Six spin-polarized electrons on Haldane's sphere at 2l = 18 with V₃ repulsion

N = 6 spin-polarized electrons share the 19 orbitals of one Landau level on a sphere, a finite shell with l = 9. That is one flux quantum below the value 2l = (7/2) N − 2 of Jain's ν = 2/7 state. With n_m the number of pairs of angular momentum 2l − m (m odd), and Haldane's pseudopotentials V_m as coefficients,
H = n₃.
Bound the ground-state energy E.

Bounds are rounded outwards (lower ones down, upper ones up). Gaps come from the printed numbers.

The 9 numbers n_m ≥ 0 sum to 15. Spread evenly over the pair states they give 2.719, the mean energy of all 27,132 states. The occupations 1100000000001110010 of the L_z orbitals give E ≤ 0.951. An unrestricted determinant (80 ms) gives E ≤ 0.652. The best vector in 920 occupation states (40 ms) gives E ≤ 0.177. Gaps to the best upper bound are given as shares of the 2.542 gained below that mean.

Minimizing ⟨H⟩ over mean n_m, under conditions that every state obeys, bounds E from below. The rank-k density multipole has the square G_k = 6 + 2 Σ R_k(m) n_m ≥ 0, where the 6j symbol in R_k(m) = 19(−1)^m{9 9 18−m; 9 9 k} makes it a polynomial in x = (18 − m)(19 − m)/180 − 1: R₁ = x, R₂ = (180 x² + x − 60)/119.
The G_k with k ≤ 6 leave the bound at the trivial 0. So does the full linear program, which leaves a gap of 7.0%.

For cubic O, O†O + OO† has no three-body part, so it constrains the n_m too. Its positivity for O = a†a†a† (T1: 23 blocks up to 3×3, 40 ms) leaves the bound as it is. Adding O = a†a†a (T2: 27 blocks up to 9×9, 80 ms) leaves the bound as it is. In all, 0.000 ≤ E ≤ 0.177. The lower bound doesn't even rule out a zero-energy state.

The mean n_m at each optimum, and the structure factor from all the unrounded n_m (uncertified):
m | x | spread evenly | linear program | best trial
1 | 0.70 | 3.07 | 4.33 | 2.80
3 | 0.33 | 2.72 | 0 | 0.18
5 | 0.01 | 2.37 | 0 | 2.91
7 | −0.27 | 2.02 | 3.79 | 2.25
9 | −0.50 | 1.67 | 2.12 | 3.42
11 | −0.69 | 1.32 | 0 | 1.75
13 | −0.83 | 0.96 | 4.76 | 1.16
15 | −0.93 | 0.61 | 0 | 0.43
17 | −0.99 | 0.26 | 0 | 0.10
G_k/6 for k = 1, …, 12, linear program: 0, 1.61, 1.21, 0.17, 0.36, 0, 1.45, 0.37, 0.56, 1.56, 0.60, 1.42.
Best trial: 0.02, 0.75, 1.49, 0.56, 0.53, 0.57, 0.65, 0.93, 1.20, 0.96, 0.67, 0.79.

With the same H and other fluxes, these conditions give only E ≥ 0, and the upper bounds are 0.491 at 2l = 16, 0.187 at 2l = 17, 0.177 at 2l = 18 and 0.084 at 2l = 19.
The cusp E(17) + E(19) − 2E(18) lies between −0.354 and 0.271, which leaves its sign open.